Stacking of close-packed layers, with J₁, J₂, J₃, J₄, J₅ and K

An infinite stack of close-packed layers has each layer in position A, B or C, unlike the one below. Let σᵢ = +1 if the step to layer i is A→B, B→C or C→A, and −1 otherwise. The energy is the sum over i of w = −J₁σᵢ₋₁σᵢ − J₂σᵢ₋₂σᵢ − J₃σᵢ₋₃σᵢ − J₄σᵢ₋₄σᵢ − J₅σᵢ₋₅σᵢ − Kσᵢ₋₄σᵢ₋₃σᵢ₋₁σᵢ. Bound the least energy per layer, E₀, over all sequences, for (J₁, J₂, J₃, J₄, J₅, K) = (9, 3, 7, −5, −3, −6), (−2, −1, 1, −2, 1, −2) and (−1, −1, −1, −1, −1, −1).

Call a layer h if its two neighbours have the same position, and c otherwise. Then σ changes sign exactly at the h layers, so the letters fix every term. A sequence is a walk v → v′ on 16 states, the last four symbols, and w(x) is the cost of appending x. For any function u, u(v′) − u(v) telescopes, so E₀ ≥ min [w + u(v′) − u(v)] over all steps. Any cycle's mean cost is an upper bound, and the best u reaches the minimum mean cycle.

For (9, 3, 7, −5, −3, −6), no step is cheaper than appending c to chcc, so E₀ ≥ −9 − 3 − 7 − 5 − 3 − 6 = −33. Howard's policy iteration chooses one step p from each state, at first the cheapest. It keeps the best cycle, reroutes the states that miss it, and solves u(v) = w − (cycle mean) + u(v′) along p. The next round takes the steps of least w + u(v′). The table gives each round's p, after rerouting, and its u.

v | w(c) | w(h) | p₁ | u₁ | p₂ | u₂ | p₃ | u₃ | p₄ | u₄
cccc | −5 | 5 | c | 0 | h | 41/3 | h | 0 | h | 0
ccch | −1 | 1 | c | −32 | h | 0 | h | −104/7 | h | −104/7
cchc | −7 | 7 | c | −36 | c | −3 | c | −150/7 | c | −150/7
cchh | 1 | −1 | h | −50 | h | −29/3 | h | −180/7 | h | −180/7
chcc | −33 | 33 | c | −34 | c | −14/3 | c | −170/7 | c | −170/7
chch | 3 | −3 | h | −24 | h | 2 | h | −90/7 | h | −90/7
chhc | −3 | 3 | c | −26 | c | 7 | c | −80/7 | c | −80/7
chhh | −27 | 27 | c | −54 | c | −52/3 | c | −242/7 | c | −242/7
hccc | −11 | 11 | c | −6 | h | 59/3 | c | −8/7 | c | −8/7
hcch | 5 | −5 | h | −50 | h | −6 | h | −146/7 | h | −146/7
hchc | −1 | 1 | c | −30 | c | 3 | c | −108/7 | c | −108/7
hchh | −5 | 5 | c | −26 | h | −11/3 | h | −138/7 | h | −138/7
hhcc | −27 | 27 | c | −28 | c | 4/3 | c | −128/7 | c | −128/7
hhch | −3 | 3 | c | −28 | c | 26/3 | h | −48/7 | c | −60/7
hhhc | −9 | 9 | c | −32 | c | 1 | c | −122/7 | c | −122/7
hhhh | −21 | 21 | c | −48 | c | −34/3 | c | −200/7 | c | −200/7

Gaps are relative to the full range of the energy per layer, from the minimum to the maximum mean cycle, 216/7.
Round 1: repeating (c) = 3C gives E₀ ≤ −5. The worst step, cccc → ccch, gives E₀ ≥ 5 − 32 = −27, a gap of 71%.
Round 2: repeating (hhccch) = 12H gives E₀ ≤ −26/3. The worst step, hccc → cccc, gives E₀ ≥ −11 + 41/3 − 59/3 = −17, a gap of 27%.
Round 3: repeating (hhhcccc) = 14H gives E₀ ≤ −69/7. The worst step, hhch → hchc, gives E₀ ≥ −3 − 108/7 + 48/7 = −81/7, a gap of 5.6%.
Round 4: repeating (hhhcccc) = 14H gives E₀ ≤ −69/7. Take u = u₄. Then no excess Δ = w + u(v′) − u(v) + 69/7 is negative:

v | u | Δ(c) | Δ(h)
cccc | 0 | 34/7 | 0
ccch | −104/7 | 16/7 | 0
cchc | −150/7 | 0 | 178/7
cchh | −180/7 | 176/7 | 0
chcc | −170/7 | 0 | 324/7
chch | −90/7 | 72/7 | 0
chhc | −80/7 | 0 | 110/7
chhh | −242/7 | 0 | 300/7
hccc | −8/7 | 0 | 50/7
hcch | −146/7 | 100/7 | 0
hchc | −108/7 | 0 | 94/7
hchh | −138/7 | 92/7 | 0
hhcc | −128/7 | 0 | 240/7
hhch | −60/7 | 0 | 12/7
hhhc | −122/7 | 0 | 194/7
hhhh | −200/7 | 0 | 216/7

Δ vanishes along chhh → hhhc → hhcc → hccc → cccc → ccch → cchh → chhh, which repeats (cccchhh), the polytype 14H with layers ABCABCBCBACBAB, so E₀ = (J₄ + 3J₅ + 5K − J₁ − 3J₂ − J₃)/7 = −69/7. No other cycle ties. A cheapest fault, …(cccchhh) cccchcccchhh (cccchhh)…, pays 16/7 on ccch → cchc. Now vary J₃ alone. As E₀ is concave, certificates at the crossings and limits (not shown) prove the whole table.

a ground state | E₀ | range
(cch) = 6H | (10 + 3J₃)/3 | J₃ ≤ −86/3
(ccch) = 8H | (J₃ − 22)/2 | −86/3 ≤ J₃ ≤ 2/3
(cccch) = 10H | (J₃ − 54)/5 | 2/3 ≤ J₃ ≤ 17/3
(cccchhh) = 14H | (−62 − J₃)/7 | 17/3 ≤ J₃ ≤ 38/3
(c) = 3C | 2 − J₃ | J₃ ≥ 38/3

For (−2, −1, 1, −2, 1, −2), no step is cheaper than appending h to hccc, so E₀ ≥ −2 − 1 + 1 − 2 − 1 − 2 = −7.

v | w(c) | w(h) | p₁ | u₁
cccc | 5 | −5 | h | 1
ccch | 3 | −3 | h | 2
cchc | 5 | −5 | h | 1
cchh | 3 | −3 | h | 1
chcc | −1 | 1 | c | 2
chch | 1 | −1 | h | 2
chhc | 3 | −3 | h | 1
chhh | −3 | 3 | c | 0
hccc | 7 | −7 | h | −1
hcch | 1 | −1 | h | 4
hchc | 3 | −3 | h | 3
hchh | 5 | −5 | h | −1
hhcc | −3 | 3 | c | 0
hhch | 3 | −3 | h | 0
hhhc | 5 | −5 | h | −1
hhhh | −5 | 5 | c | −2

Round 1: repeating (chhh) = 8H gives E₀ ≤ −4. Take u = u₁. Then no excess Δ = w + u(v′) − u(v) + 4 is negative:

v | u | Δ(c) | Δ(h)
cccc | 1 | 9 | 0
ccch | 2 | 6 | 0
cchc | 1 | 10 | 0
cchh | 1 | 7 | 0
chcc | 2 | 0 | 7
chch | 2 | 6 | 0
chhc | 1 | 6 | 0
chhh | 0 | 0 | 5
hccc | −1 | 13 | 0
hcch | 4 | 2 | 0
hchc | 3 | 6 | 0
hchh | −1 | 11 | 0
hhcc | 0 | 0 | 11
hhch | 0 | 10 | 0
hhhc | −1 | 10 | 0
hhhh | −2 | 0 | 9

Δ vanishes along chhh → hhhc → hhch → hchh → chhh, which repeats (chhh), the polytype 8H with layers ABCBCBAB, so E₀ = (J₁ − J₃ + 2J₄ − J₅)/2 = −4. No other cycle ties. A cheapest fault, …(chhh) hchhh (chhh)…, pays 5 on chhh → hhhh. Now vary J₂ alone.

a ground state | E₀ | range
(ch) = 4H | J₂ | J₂ ≤ −4
(chhh) = 8H | −4 | −4 ≤ J₂ ≤ 4
(ccchhhh) = 7H | (−16 − 3J₂)/7 | 4 ≤ J₂ ≤ 11
(c) = 3C | 4 − J₂ | J₂ ≥ 11

For (−1, −1, −1, −1, −1, −1), no step is cheaper than appending h to cccc, so E₀ ≥ −1 − 1 − 1 − 1 − 1 − 1 = −6.

v | w(c) | w(h)
cccc | 6 | −6
ccch | −2 | 2
cchc | 0 | 0
cchh | 4 | −4
chcc | 0 | 0
chch | 0 | 0
chhc | 2 | −2
chhh | −2 | 2
hccc | 4 | −4
hcch | 0 | 0
hchc | 2 | −2
hchh | 2 | −2
hhcc | 2 | −2
hhch | −2 | 2
hhhc | 0 | 0
hhhh | 0 | 0

Write the state as abde, with c = +1 and h = −1. A linear program finds the best polynomial u of each degree.
Karp's algorithm finds the cycle (cchhh) = 10H, which gives E₀ ≤ −8/5. Gaps are relative to the full range, 38/5.
Degree 1, 4 coefficients: u = (−2a − b − 3d − 3e)/2 gives E₀ ≥ −3, a gap of 18%.
Degree 2, 10 coefficients: u = (5ad − 22a − 36b − 28d − 36e − 19ab − 18ae − 29bd − 26de)/28 gives E₀ ≥ −15/7, a gap of 7.1%.
Degree 3, 14 coefficients: u = (2ad + 5abe − 13a − 17b − 14d − 16e − 6ab − 8ae − 11bd − 18de − 7bde)/20 gives E₀ ≥ −8/5. Then no excess Δ = w + u(v′) − u(v) + 8/5 is negative:

v | u | Δ(c) | Δ(h)
cccc | −103/20 | 38/5 | 0
ccch | −3/4 | 0 | 17/5
cchc | −7/20 | 2/5 | 22/5
cchh | −19/20 | 31/5 | 0
chcc | −31/20 | 0 | 19/5
chch | 49/20 | 6/5 | 0
chhc | −7/20 | 21/5 | 8/5
chhh | 29/20 | 0 | 16/5
hccc | −63/20 | 18/5 | 0
hcch | 13/20 | 3/5 | 0
hchc | 41/20 | 0 | 0
hchh | 17/20 | 12/5 | 1/5
hhcc | 1/4 | 1/5 | 0
hhch | 33/20 | 0 | 14/5
hhhc | 37/20 | 0 | 7/5
hhhh | 21/20 | 12/5 | 8/5

Δ vanishes along chhh → hhhc → hhcc → hcch → cchh → chhh, which repeats (cchhh), the polytype 10H with layers ABCACACBAB, so E₀ = (J₁ − J₂ + J₃ − J₄ + 5J₅ + 3K)/5 = −8/5. No other cycle ties. A cheapest fault, …(cchhh) chchhh (cchhh)…, pays 7/5 on hhhc → hhch and 1/5 on hchh → chhh, or 8/5 in all. Now vary J₃ alone.

a ground state | E₀ | range
(h) = 2H | 1 + J₃ | J₃ ≤ −4
(ccch) = 8H | (J₃ − 2)/2 | −4 ≤ J₃ ≤ −4/3
(cchhh) = 10H | (J₃ − 7)/5 | −4/3 ≤ J₃ ≤ −1/2
(chchhh) = 6H | (−5 − J₃)/3 | −1/2 ≤ J₃ ≤ 1
(chchh) = 10H | (−7 − 3J₃)/5 | 1 ≤ J₃ ≤ 8/3
(chh) = 9R | (−1 − 3J₃)/3 | J₃ ≥ 8/3